A four-state model of the valence population of As in arsine, bounded by hand

Arsine, AsH₃, has three equal bonds from As, spaced evenly about the z axis at the polar angle ∠HAsz, one of them in the yz plane. It has As–H = 1.53 Å and ∠HAsz = 56°. Take the Coulomb Hamiltonian Ĥ of 8 electrons (28 more are frozen) in 7 orbitals: 7a₁² 5e⁴ 8a₁² of Hartree–Fock (RHF) in cc-pVDZ, and the 3 virtual combinations closest to the STO-3G space. A is the valence population of As, the number of electrons in its atomic orbitals. Atomic orbitals are the valence STO-3G functions, projected on the active orbitals and Löwdin-orthogonalized.

Keep only the RHF determinant Φ and the normalized parts 5e² → 6e² of ĤΦ, 5e → 6e of AΦ and 8a₁² → 6e² of ĤΦ. In that order, rounding defines a finite model. With rows separated by semicolons, the energy above Φ's, in 0.01 Eh, is
H = [0, 13, 0, 6; 13, 108, 5, 3; 0, 5, 62, 1; 6, 3, 1, 93],
and A = 4.7572 + 0.01B, with
B = [0, 0, 99, 0; 0, 28, 88, 0; 99, 88, 14, 0; 0, 0, 0, −54].
Enclose ⟨B⟩ in the lowest eigenvector ψ of H, whose eigenvalue is E₀. Bounds are rounded outwards.

The bounds on s² and 2sΔ, and the second proof's energy U, are rounded up before they are used. Widths and the percentage come from the printed numbers.

Without its first row and column, H has Gershgorin discs that start at 108 − 5 − 3 = 100, 62 − 5 − 1 = 56 and 93 − 3 − 1 = 89. By interlacing, its second eigenvalue is at least β = 56. The discs of B give −173 ≤ B ≤ 201. A trial vector with mean energy U and variance σ² is within an angle of ψ whose sine s obeys s² ≤ σ²/(σ² + (β − U)²). If B has mean b and variance Δ² in it, splitting ψ along and across it gives b − 2sΔ − s²(b + 173) ≤ ⟨B⟩ ≤ b + 2sΔ + s²(201 − b).

Φ itself has U = b = 0, σ² = 13² + 6² = 205 and Δ² = 99² = 9801. So s² ≤ 205/(205 + 56²) ≈ 0.0614, 2sΔ ≤ 49.1, and ⟨B⟩ lies in [−60, 62].

First-order perturbation theory gives (1, −13/108, 0/62, −6/93), and 20 times that rounds to v = (20, −2, 0, −1). Then v·v = 405, Hv = (−32, 41, −11, 21) and Bv = (0, −56, 1804, 54), so U = −743/405 ≈ −1.83457, σ² = 3267/405 − U² ≈ 4.7010, b = 58/405 ≈ 0.143 and Δ² = 3260468/405 − b² ≈ 8051. So s² ≤ 4.7010/(4.7010 + 57.835²) ≈ 0.00141, 2sΔ ≤ 6.74, and ⟨B⟩ lies in [−7, 8].

Correcting each entry but the first by its residual over H_ii − U gives (20, −2 − 37.3/109.8, 11/63.8, −1 − 19.2/94.8), and 5 times that rounds to v = (100, −12, 1, −6). Then v·v = 10181, Hv = (−192, −9, −4, 7) and Bv = (99, −248, 8858, 324), so U = −19138/10181 ≈ −1.879776, σ² = 37010/10181 − U² ≈ 0.10164, b = 19790/10181 ≈ 1.944 and Δ² = 78640445/10181 − b² ≈ 7720. So s² ≤ 0.10164/(0.10164 + 57.88²) ≈ 3.04×10⁻⁵, 2sΔ ≤ 0.969, and ⟨B⟩ lies in [0.9, 3.0].

A second proof needs no gap. If H + λB − L is positive, its mean in ψ gives λ⟨B⟩ ≥ L − E₀ ≥ L − U, with U = −1.87977 from the last v. Each L is just under the lowest eigenvalue of H + λB, found numerically, at the best of 12 round λ of each sign. For λ = 0.002 and L = −1.87727 that matrix is [1.87727, 13, 0.198, 6; 13, 109.93327, 5.176, 3; 0.198, 5.176, 63.90527, 1; 6, 3, 1, 94.76927]. Eliminating from the last row up, exactly but shown rounded, leaves [1.4974, 12.810065, 0.134688; 12.810065, 109.838303, 5.144344; 0.134688, 5.144344, 63.894718], then [1.497116, 12.799221; 12.799221, 109.424117], and finally 1.497116 − 12.799221²/109.424117 ≈ 5×10⁻⁶. All pivots are positive, so ⟨B⟩ ≥ (−1.87727 + 1.87977)/0.002 = 1.25.

For λ = −0.002 and L = −1.88508 that matrix is [1.88508, 13, −0.198, 6; 13, 109.82908, 4.824, 3; −0.198, 4.824, 63.85708, 1; 6, 3, 1, 94.99308]. Eliminating from the last row up, exactly but shown rounded, leaves [1.506105, 12.810513, −0.261162; 12.810513, 109.734336, 4.792419; −0.261162, 4.792419, 63.846553], then [1.505037, 12.830116; 12.830116, 109.37461], and finally 1.505037 − 12.830116²/109.37461 ≈ 9×10⁻⁶. All pivots are positive, so ⟨B⟩ ≤ (−1.88508 + 1.87977)/(−0.002) = 2.655.

The second proof's interval is 1.5 times narrower than the first proof's best. Together they put ⟨B⟩ in [1.25, 2.655], and this model's ⟨A⟩ in [4.7697, 4.78375]. Diagonalization (uncertified) gives E₀ = −1.88068, a second eigenvalue of 61.5 against β = 56, and ⟨B⟩ = 1.952, of whose size the width is 72%. With all ¹A′ states of these orbitals, ⟨A⟩ would be 4.767; the bounds cover neither the truncation nor the rounding.